A particle in a convex quadrilateral

The vertices are A(0, 0), B(1, 0), C(5, 1) and D(2, 3). Bound the lowest eigenvalue λ of the continuum −∇² with hard walls.

Bounds are rounded outwards (lower ones down, upper ones up), and mean energies are rounded up. Gaps and errors come from the printed bounds.

Each side has a linear function d that vanishes on it, and a point's distance from it is d/|∇d|.

side | function | length | value at (5/2, 3/2) | length/distance
AB | d₁ = y | 1 | 3/2 | 2/3
BC | d₂ = 4y + 1 − x | √17 | 9/2 | 34/9
CD | d₃ = 13 − 2x − 3y | √13 | 7/2 | 26/7
DA | d₄ = 3x − 2y | √13 | 9/2 | 26/9

The area is S = 7, the perimeter P = 12.334, and the last column adds up to Q = 11.048. As 13d₂ + 10d₃ + 11d₄ = 143, the inradius is R ≤ 143/(13√17 + 10√13 + 11√13) ≤ 1.106. With j = 2.4048255… the first zero of J₀, the classical inequalities for convex regions give:

name | inequality | bound
Hersch | λ ≥ (π/2R)² | 2.017
Makai | λ ≥ (πP/4S)² | 1.915
Faber–Krahn | λ ≥ πj²/S | 2.595
Pólya–Szegő | λ ≤ j²Q/2S | 4.564
Pólya | λ ≤ (πP/2S)² | 7.661

Next, |∇ψ|² = (7/88)(∂xψ − 3∂yψ)² + (1/24)(3∂xψ − ∂yψ)² + (2/33)(3∂xψ + 2∂yψ)². The longest chords in these directions are (11/13)×(1, −3) (between D and (37/13, 6/13)), (13/11)×(3, −1) (between C and (16/11, 24/11)) and (13/12)×(3, 2) (between A and (13/4, 13/6)). On a chord t×v, the squared derivative along v costs at least π²/t², so λ ≥ π²(1183/10648 + 121/4056 + 96/1859) ≥ 1.900.

Barta's bound is the infimum of −∇²φ/φ for a positive φ. With φ = d₂ d₃ d₄ that ratio is

20/(d₂d₃) + 22/(d₂d₄).

Exact Bernstein coefficients on 13 triangles show it to be at least 2.23. At (2.3, 1.7), where d = (1.7, 5.5, 3.3, 3.5), it is 2.245. This bound is below Faber–Krahn's.

Crouzeix–Raviart elements prove λ₂ ≥ 6.84, so Temple's bound is mean − variance/(6.84 − mean). The trial states are d₁d₂d₃d₄ times a polynomial. The mean energy and variance below belong to the polynomial that is best for Temple, and Rayleigh's upper bound has its own.

degree | terms | mean | variance | Temple | Rayleigh | gap/Rayleigh | time
0 | 1 | 3.891 | 8.92 | 0.866 | 3.891 | 78% | 6 ms
1 | 3 | 3.715 | 6.427 | 1.658 | 3.707 | 55% | 7 ms
2 | 6 | 3.5813 | 1.84 | 3.016 | 3.498 | 14% | 9 ms
4 | 15 | 3.697 | 1.18 | 3.321 | 3.466 | 4.2% | 20 ms
6 | 28 | 3.787 | 1.093 | 3.428 | 3.462 | 0.98% | 30 ms
8 | 45 | 3.7561 | 0.952 | 3.447 | 3.46019 | 0.38% | 40 ms

Lehmann–Goerisch with 586 quintic finite-element functions gives 3.459532 ≤ λ ≤ 3.459533. Measured from the latter, Temple's error at degree 8 is about 19 times Rayleigh's. At B, with 166.0°, ψ grows as r^1.08, but these polynomials as r².